Frustrated array of π junctions on the triangular tube: moment bootstrap

On the infinite triangular tube (three legs, joined by a triangle of rungs at every step), each site has a phase θ and an integer charge n = −i∂/∂θ. A site has 2 leg bonds and 2 rung bonds. With θ_ij = θ_i − θ_j,
H = ½ Σ n_i² + (1/3) Σ_leg cos θ_ij + (2/3) Σ_rung cos θ_ij.
Bound the ground-state energy per site, e.

Bounds and proved ranges are rounded outwards (lower ends down, upper ends up). Gaps come from the rounded bounds.

A first lower bound is an uncertainty relation. Let C + iS = −(1/3) Σ_leg exp i(θ − θ_j) − (2/3) Σ_rung exp i(θ − θ_j) around a site, so that C² + S² ≤ 4. For A = n − i(0.4)S, A†A ≥ 0 reads n² ≥ 0.4C − 0.16S². A site's energy is at least ½n² − ½C ≥ 0.08C² − 0.3C − 0.32, so e ≥ −0.60125.

Trial states give the upper bounds −0.1594 from a mean-field product with |⟨exp iθ⟩| = 0.74; −0.1780 from a product of clusters of 3 sites; −0.1611, −0.1794, −0.1889 and −0.1925 from matrix-product states of bond dimension 2, 4, 8 and 12.

The bootstrap works with the moments of a large periodic lattice's ground state, which stays a ground state when averaged over the space group, complex conjugation, the global phase and (θ, n) → (−θ, −n). Let 1 be a neighbour of site 0 across a leg bond and 2 be a neighbour across a rung bond, with a prime for another such neighbour, and average over the choices. Products are Weyl-ordered. Then
e = ½⟨n²⟩ + (1/3)⟨cos(θ₀ − θ₁)⟩ + (2/3)⟨cos(θ₀ − θ₂)⟩.
Minimizing this under constraints that the ground state obeys gives a lower bound. For any operators O, the matrix ⟨O†O′⟩ is positive (positivity), and ⟨[H, O]⟩ = 0 (stationarity). As no O can lower the energy, the matrix G(O, O′) = ½⟨O†[H, O′] + O′†[H, O]⟩ is positive too (stability). For example,
⟨[H, n₀ exp i(θ₀ − θ₁)]⟩ = 1/6 + (1/6)⟨cos(θ₁ − θ₁′)⟩ + (2/3)⟨cos(θ₁ − θ₂)⟩ − ⟨n₀n₁ cos(θ₀ − θ₁)⟩ + ⟨n₀² cos(θ₀ − θ₁)⟩ − (1/6)⟨cos(2θ₀ − 2θ₁)⟩ − (1/6)⟨cos(2θ₀ − θ₁ − θ₁′)⟩ − (2/3)⟨cos(2θ₀ − θ₁ − θ₂)⟩ = 0
⟨[H, n₀ exp i(θ₀ − θ₂)]⟩ = 1/3 + (1/3)⟨cos(θ₁ − θ₂)⟩ + (1/3)⟨cos(θ₂ − θ₂′)⟩ − ⟨n₀n₂ cos(θ₀ − θ₂)⟩ + ⟨n₀² cos(θ₀ − θ₂)⟩ − (1/3)⟨cos(2θ₀ − 2θ₂)⟩ − (1/3)⟨cos(2θ₀ − θ₁ − θ₂)⟩ − (1/3)⟨cos(2θ₀ − θ₂ − θ₂′)⟩ = 0
G(n, n) = −(1/3)⟨cos(θ₀ − θ₁)⟩ − (2/3)⟨cos(θ₀ − θ₂)⟩
G(exp(iθ), exp(iθ)) = 1/2
G(n exp(iθ), n exp(iθ)) = 1/8 + (3/2)⟨n²⟩ − (1/3)⟨cos(θ₀ − θ₁)⟩ − (2/3)⟨cos(θ₀ − θ₂)⟩
G(exp(iθ), n exp(iθ)) = 1/4 + ⟨n²⟩

The first rung is positivity for the operators 1, n₀, and n_j and exp ±iθ_0j for the 4 neighbours j of site 0. Later rungs add stationarity and stability, which grow with the moments in use, and these groups of operators (not counting any that the first rung has):
phases (29 operators): exp iθ within five steps
far (58 operators): n and exp iθ_ij on bonds with an end within two steps
two-step (24 operators): exp iθ_ik for two-step paths ijk that contain site 0
doubles (44 operators): exp 2iθ_ij on bonds at site 0, and exp ±i(θ_ji + θ_jk) for paths ijk that contain site 0
kicks (26 operators): exp iθ_i times 1, n_i, n_j or exp iθ_ij on the same bonds
currents (16 operators): n_i exp ±iθ_ij there
Each dual certificate is checked in interval arithmetic. Its residual is controlled by a priori bounds from ⟨n²⟩ ≤ 2.1, which holds because e is at most the energy of n = 0.

Each row keeps the earlier constraints. Where there was a choice, the first column shows the gap that each candidate would leave, and the best was taken. Gaps to −0.1925 are relative to the best trial state's gain over the state n = 0, which is 0.1925.
gap if added | added | moments | largest matrix | e ≥ | gap | seconds (other candidates excluded)
– | first rung | 14 | 14 | −0.3330 | 73% | 0.01
phases 73%, far 66%, two-step 52%, doubles 43%, kicks 38%, currents 39%, stationarity 73%, stability 73% | kicks | 44 | 26 | −0.2666 | 38% | 0.02
phases 33%, far 34%, two-step 35%, doubles 35%, currents 38%, stationarity 37%, stability 38% | phases | 88 | 50 | −0.2567 | 33% | 0.03
far 32%, two-step 32%, doubles 31%, currents 33%, stationarity 32%, stability 33% | doubles | 190 | 58 | −0.2513 | 31% | 0.07
far 29%, two-step 28%, currents 24%, stationarity 29%, stability 30% | currents | 204 | 74 | −0.2389 | 24% | 0.1
far 21%, two-step 20%, stationarity 23%, stability 23% | two-step | 274 | 98 | −0.2313 | 20% | 0.2
far 19%, stationarity 19%, stability 19% | far | 461 | 154 | −0.2295 | 19% | 0.7
stationarity 18%, stability 19% | stationarity | 461 | 154 | −0.2280 | 18% | 0.7
– | stability | 865 | 154 | −0.2259 | 17% | 2
The last rung has 93 stationarity equations. Its gap is 21% without currents, 20% without doubles, 19% without stationarity, 19% without two-step, 19% without far, 18% without stability and still 17% without phases or without kicks.

Some optimal moments of the first and last rungs follow. They are uncertified, and quantities at an optimum use their unrounded values. Extremizing a moment on the last rung, with the energy held below the best trial state's, proves a range for it. A dash marks a first-rung moment that isn't in e.
moment | first rung | last rung | proved range
⟨n²⟩ | 0.24 | 0.33 | 0.20 to 0.49
⟨cos(θ₀ − θ₁)⟩ | −0.61 | −0.55 | −0.64 to −0.31
⟨cos(θ₀ − θ₂)⟩ | −0.371 | −0.313 | −0.339 to −0.242
⟨n₀n₁⟩ | – | −0.08 | −0.17 to 0.02
⟨cos(2θ₀ − 2θ₁)⟩ | – | 0.10 | −0.05 to 0.18
At the last optimum, G(exp(iθ), n exp(iθ))² ≤ G(exp(iθ), exp(iθ)) G(n exp(iθ), n exp(iθ)) reads 0.584² ≤ 0.500 × 1.02. In all, −0.2259 ≤ e ≤ −0.1925. Fitted to the last rung's moments, the operator A ≈ n₀ + 0.38i Σ_leg sin θ_0j + 0.38i Σ_rung sin θ_0j + 0.06i Σ_leg sin 2θ_0j + 0.017i Σ_rung sin 2θ_0j has ⟨A†A⟩ = 0.012 before rounding, against 0.33 for its first term alone, so its square is a nearly tight constraint.

With kicks, phases, doubles, currents and two-step added, at other Josephson couplings:
factor | e ≥ | trial state's e | ⟨n²⟩
1/4 | −0.01639 | −0.01540 | 0.018 to 0.051
1/2 | −0.0654 | −0.0559 | 0.05 to 0.23
2 | −0.669 | −0.623 | 0.32 to 0.88
4 | −1.682 | −1.628 | 0.58 to 1.29